An electron in a nanocrystal of tetrahedral symmetry with 20 facets

In nm, the crystal is cut out by x + y − z ≤ 6, x + y + z ≤ 6 and 2x + y + z ≤ 10, with their images under permutations of x, y and z and changes of two signs. Bound the lowest eigenvalue λ of the continuum −∇² with hard walls, and the confinement energy 38.1λ/m meV for an effective mass of m = 0.2 electron masses.

Bounds are rounded outwards (lower ones down, upper ones up). Gaps, percentages and energies in meV come from the printed bounds.

facet | copies | corners | area | distance from (0, 0, 0) | copies×area/distance
x + y − z = 6 | 4 | (2, 0, −4), (1/2, 1/2, −5), (0, 2, −4), (0, 4, −2), (1/2, 5, −1/2), (2, 4, 0), (4, 2, 0), (5, 1/2, −1/2), (4, 0, −2) | 15√3 | 2√3 | 30
x + y + z = 6 | 4 | (4, 2, 0), (2, 4, 0), (0, 4, 2), (0, 2, 4), (2, 0, 4), (4, 0, 2) | 12√3 | 2√3 | 24
2x + y + z = 10 | 12 | (5, 1/2, −1/2), (4, 2, 0), (4, 0, 2), (5, −1/2, 1/2) | 3√6/2 | 5√6/3 | 54/5

The volume is 120 + 96 + 60 = 276, and a ball of that volume has a lower level (Faber–Krahn), so λ ≥ 0.6049. A trial state that is constant on scaled copies of the surface gives λ ≤ π²Σ(area/distance)/(3×volume) ≈ π²×64.800/(3×276.00), at most 0.7725.

The section at height z or −z has the area S = 64 − 8z − 10z² for 0 ≤ z ≤ 1/2, 200/3 − 56z/3 + 2z²/3 for 1/2 ≤ z ≤ 2, 72 − 24z + 2z² for 2 ≤ z ≤ 4 and 120 − 44z + 4z² for 4 ≤ z ≤ 5. By Faber–Krahn in the plane it costs at least V = (2.4048255…)²π/S, so the lowest level of −f″ + Vf is a lower bound. With each slab's least V, integrate −f″ + Vf = 0.549f downwards from f(5) = 0:

down to z | largest S | V ≥ | −f′/f
4.75 | 1.250 | 14.5 | 5.10
4.5 | 3.000 | 6.05 | 2.95
4.25 | 5.250 | 3.46 | 2.15
4 | 8.000 | 2.27 | 1.69
3.75 | 10.13 | 1.79 | 1.41
3.5 | 12.50 | 1.45 | 1.21
3.25 | 15.13 | 1.20 | 1.06
3 | 18.00 | 1.00 | 0.926
2.75 | 21.125 | 0.860 | 0.816
2.5 | 24.50 | 0.741 | 0.718
2.25 | 28.13 | 0.645 | 0.629
2 | 32.00 | 0.567 | 0.547
1.75 | 36.04 | 0.504 | 0.472
1.5 | 40.17 | 0.452 | 0.400
1.25 | 44.38 | 0.409 | 0.332
1 | 48.67 | 0.373 | 0.265
0.75 | 53.04 | 0.342 | 0.200
0.5 | 57.50 | 0.315 | 0.135
0.25 | 61.375 | 0.296 | 0.069
0 | 64.00 | 0.283 | 0.0017

With no node and f still growing at the middle, λ ≥ 0.549. Among states even under x ↔ y and x ↔ −y, Liu's Crouzeix–Raviart bound (12394 faces) puts the first two levels above 0.608 and 1.13. Given the second, Lehmann–Goerisch turns each Ritz upper bound into a lower one, here with polynomials on 118 tetrahedra:

degree | functions | lower | upper | gap/upper | time
2 | 141 | 0.636 | 0.675 | 5.8% | 30 ms
3 | 490 | 0.65748 | 0.65808 | 0.091% | 80 ms
4 | 1182 | 0.657793 | 0.657876 | 0.013% | 0.2 s
6 | 4067 | 0.657839 | 0.657850 | 0.0017% | 1.0 s

With 0.657839 ≤ λ ≤ 0.657850, the energy is 125.318 to 125.321 meV, of which Faber–Krahn proves 92% and the slices 83%. The lowest level that is odd under x ↔ y lies in [1.32544, 1.32609], by the same method, so it is 127.17 to 127.31 meV higher.